Do the charges −1, −1 and 1.1 bind at masses 1, 1 and 1/2?

In the 3D continuum (ħ = 1), three particles with masses 1, 1 and 1/2 and charges −1, −1 and 1.1 have
H = p₁²/2 + p₂²/2 + p₃² + 1/r₁₂ − 1.1/r₁₃ − 1.1/r₂₃.
E is the bottom of the spectrum at zero total momentum, with no exchange symmetry imposed.

Final and intermediate bounds are rounded outwards (lower ones down, upper ones up), with their coefficients rounded in the safe direction and the limit on ε down. Percentages come from the printed numbers.

1. The threshold. The atom 13 has reduced mass 1/3 and energy −121/600, so binding means E < −121/600 ≈ −0.20167. Far away, particle 2 feels −1/(10r), which guarantees some binding but not how much.

2. One exponential. Any state's mean energy bounds E from above. Put r₁₂ = x + y, r₁₃ = x + z, r₂₃ = y + z, with volume r₁₂r₁₃r₂₃ dx dy dz. For the weight exp(−αx − βy − γz), let Π = αβγ. In units of 1/Π³, the overlap (the integral of 1) is 2(α + β + γ)(αβ + αγ + βγ) − 4Π, and the integral of 1/r₁₂ is 2α²β² + (α + β + γ)Π. By parts, ψ = e^(−F) has ⟨p²⟩ = ⟨∇²F⟩/2. Between two exponentials with exponents a, b and a′, b′ at a particle, its p² gives (a + b)(a′ + b′) − (ab′ + a′b)(1 − cos θ), with θ the angle there, and the integral of 1 − cos θ₁ is 4α²(β + γ). Take ψ = exp(−r₁₃/2 − r₂₃/2).
ψ² has (α, β, γ) = (1, 1, 2), Π = 2 and overlap 2·4·5 − 4·2 = 32. 1/r₁₂ gives 2·1² + 8 = 10, 1/r₁₃ gives 2·2² + 8 = 16 and 1/r₂₃ gives 2·2² + 8 = 16.
Then p₁² gives (1/2)·16 = 8, p₂² gives (1/2)·16 = 8 and p₃² gives (1/2)·16 + (1/2)·16 = 16. The kinetic energy is (1/2)·8 + (1/2)·8 + 16 = 24 and the net attraction is −10 + 1.1·16 + 1.1·16 = 25.2.
Multiplying the exponents by λ gives ⟨H⟩ ≤ 0.75λ² − 0.7875λ. At λ = 0.525, E ≤ −0.7875²/(4·0.75) ≤ −0.20671. That is 2.5% below −121/600.

3. Two exponentials. Take ψ = φ + χ, with φ = exp(−r₁₂ − 14r₁₃ − 4r₂₃) and χ = exp(−r₁₂ − 4r₁₃ − 14r₂₃).
φ² has (α, β, γ) = (30, 10, 36), Π = 10800 and overlap 2·76·1740 − 4·10800 = 221280. 1/r₁₂ gives 2·300² + 820800 = 1000800, 1/r₁₃ gives 2·1080² + 820800 = 3153600 and 1/r₂₃ gives 2·360² + 820800 = 1080000.
Then p₁² gives 1000800 + 14·3153600 = 45151200, p₂² gives 1000800 + 4·1080000 = 5320800 and p₃² gives 14·3153600 + 4·1080000 = 48470400. The kinetic energy is (1/2)·45151200 + (1/2)·5320800 + 48470400 = 73706400 and the net attraction is −1000800 + 1.1·3153600 + 1.1·1080000 = 3656160.
φχ has (α, β, γ) = (20, 20, 36), Π = 14400 and overlap 2·76·1840 − 4·14400 = 222080. 1/r₁₂ gives 2·400² + 1094400 = 1414400, 1/r₁₃ gives 2·720² + 1094400 = 2131200 and 1/r₂₃ gives 2·720² + 1094400 = 2131200. The three 1 − cos θ give 89600, 89600 and 207360.
Then p₁² gives 75·222080 − 18·89600 = 15043200, p₂² gives 75·222080 − 18·89600 = 15043200 and p₃² gives 324·222080 − 212·207360 = 27993600. The kinetic energy is (1/2)·15043200 + (1/2)·15043200 + 27993600 = 43036800 and the net attraction is −1414400 + 1.1·2131200 + 1.1·2131200 = 3274240.
χ² mirrors φ², so φχ counts with the relative weight (3/4)³ = 27/64. The sums are about 314970 for the norm, 91862550 for the kinetic energy and 5037480 for the attraction.
Multiplying the exponents by λ gives ⟨H⟩ ≤ 291.655λ² − 15.9935λ. At λ ≈ 0.02742, E ≤ −15.9935²/(4·291.655) ≤ −0.21925.

Result: E ≤ −0.21925. The system is bound by at least 0.21925 − 121/600 ≥ 0.01758, or about 8.7% of the atom's binding energy. A large basis gives −0.22637 (uncertified), so the proof finds about 71% of the binding.
Step 3's state has ⟨1/r₁₂⟩ ≤ 0.140, ⟨1/r₁₃⟩ ≈ 0.263 and ⟨1/r₂₃⟩ ≈ 0.263. So it stays below −121/600 while the coefficient of 1/r₁₂ is under 1 + 0.01758/0.140 ≥ 1.12. Its symmetry also makes ⟨H⟩ the same for the inverse masses 1 ± ε, whose threshold is −0.605/(3 − ε). Since 3 − 0.605/0.21925 > 0.24, those bind for all ε ≤ 0.24.

Second case. Three particles with masses 1, 1 and 1/2 and charges −1, −0.95 and 1.1 have
H = p₁²/2 + p₂²/2 + p₃² + 0.95/r₁₂ − 1.1/r₁₃ − 1.045/r₂₃.

1. The threshold. The atom 13 has reduced mass 1/3 and energy −121/600 and the atom 23 has reduced mass 1/3 and energy −43681/240000, so binding means E < −121/600 ≈ −0.20167. Far away, particle 2 feels −0.095/r, which guarantees some binding but not how much.

2. One exponential. Take ψ = exp(−r₁₂/2 − 7r₁₃ − r₂₃).
ψ² has (α, β, γ) = (15, 3, 16), Π = 720 and overlap 2·34·333 − 4·720 = 19764. 1/r₁₂ gives 2·45² + 24480 = 28530, 1/r₁₃ gives 2·240² + 24480 = 139680 and 1/r₂₃ gives 2·48² + 24480 = 29088.
Then p₁² gives (1/2)·28530 + 7·139680 = 992025, p₂² gives (1/2)·28530 + 29088 = 43353 and p₃² gives 7·139680 + 29088 = 1006848. The kinetic energy is (1/2)·992025 + (1/2)·43353 + 1006848 = 1524537 and the net attraction is −0.95·28530 + 1.1·139680 + 1.045·29088 = 156941.46.
Multiplying the exponents by λ gives ⟨H⟩ ≤ 77.1371λ² − 7.94077λ. At λ ≈ 0.05147, E ≤ −7.94077²/(4·77.1371) ≤ −0.20436. That is 1.3% below −121/600.

3. Two exponentials. Take ψ = φ + χ, with φ = exp(−4r₁₃ − 9r₂₃) and χ = exp(−r₁₂ − 9r₁₃ − 2r₂₃).
φ² has (α, β, γ) = (8, 18, 26), Π = 3744 and overlap 2·52·820 − 4·3744 = 70304. 1/r₁₂ gives 2·144² + 194688 = 236160, 1/r₁₃ gives 2·208² + 194688 = 281216 and 1/r₂₃ gives 2·468² + 194688 = 632736.
Then p₁² gives 4·281216 = 1124864, p₂² gives 9·632736 = 5694624 and p₃² gives 4·281216 + 9·632736 = 6819488. The kinetic energy is (1/2)·1124864 + (1/2)·5694624 + 6819488 = 10229232 and the net attraction is −0.95·236160 + 1.1·281216 + 1.045·632736 = 746194.72.
φχ has (α, β, γ) = (14, 12, 24), Π = 4032 and overlap 2·50·792 − 4·4032 = 63072. 1/r₁₂ gives 2·168² + 201600 = 258048, 1/r₁₃ gives 2·336² + 201600 = 427392 and 1/r₂₃ gives 2·288² + 201600 = 367488. The three 1 − cos θ give 28224, 21888 and 59904.
Then p₁² gives 40·63072 − 4·28224 = 2409984, p₂² gives 27·63072 − 9·21888 = 1505952 and p₃² gives 143·63072 − 89·59904 = 3687840. The kinetic energy is (1/2)·2409984 + (1/2)·1505952 + 3687840 = 5645808 and the net attraction is −0.95·258048 + 1.1·427392 + 1.045·367488 = 609010.56.
χ² has (α, β, γ) = (20, 6, 22), Π = 2640 and overlap 2·48·692 − 4·2640 = 55872. 1/r₁₂ gives 2·120² + 126720 = 155520, 1/r₁₃ gives 2·440² + 126720 = 513920 and 1/r₂₃ gives 2·132² + 126720 = 161568.
Then p₁² gives 155520 + 9·513920 = 4780800, p₂² gives 155520 + 2·161568 = 478656 and p₃² gives 9·513920 + 2·161568 = 4948416. The kinetic energy is (1/2)·4780800 + (1/2)·478656 + 4948416 = 7578144 and the net attraction is −0.95·155520 + 1.1·513920 + 1.045·161568 = 586406.56.
Relative to φ², the other two have the weights 2·(13/14)³ ≈ 1.601312 and (78/55)³ ≈ 2.852304. The sums are about 330666 for the norm, 40885100 for the kinetic energy and 3394020 for the attraction.
Multiplying the exponents by λ gives ⟨H⟩ ≤ 123.645λ² − 10.2641λ. At λ ≈ 0.04151, E ≤ −10.2641²/(4·123.645) ≤ −0.21301.

Result: E ≤ −0.21301. The system is bound by at least 0.21301 − 121/600 ≥ 0.01134, or about 5.6% of the atom's binding energy. A large basis gives −0.21949 (uncertified), so the proof finds about 64% of the binding.
Step 3's state has ⟨1/r₁₂⟩ ≤ 0.138, ⟨1/r₁₃⟩ ≈ 0.305 and ⟨1/r₂₃⟩ ≈ 0.211. So it stays below −121/600 while the coefficient of 1/r₁₂ is under 0.95 + 0.01134/0.138 ≥ 1.032.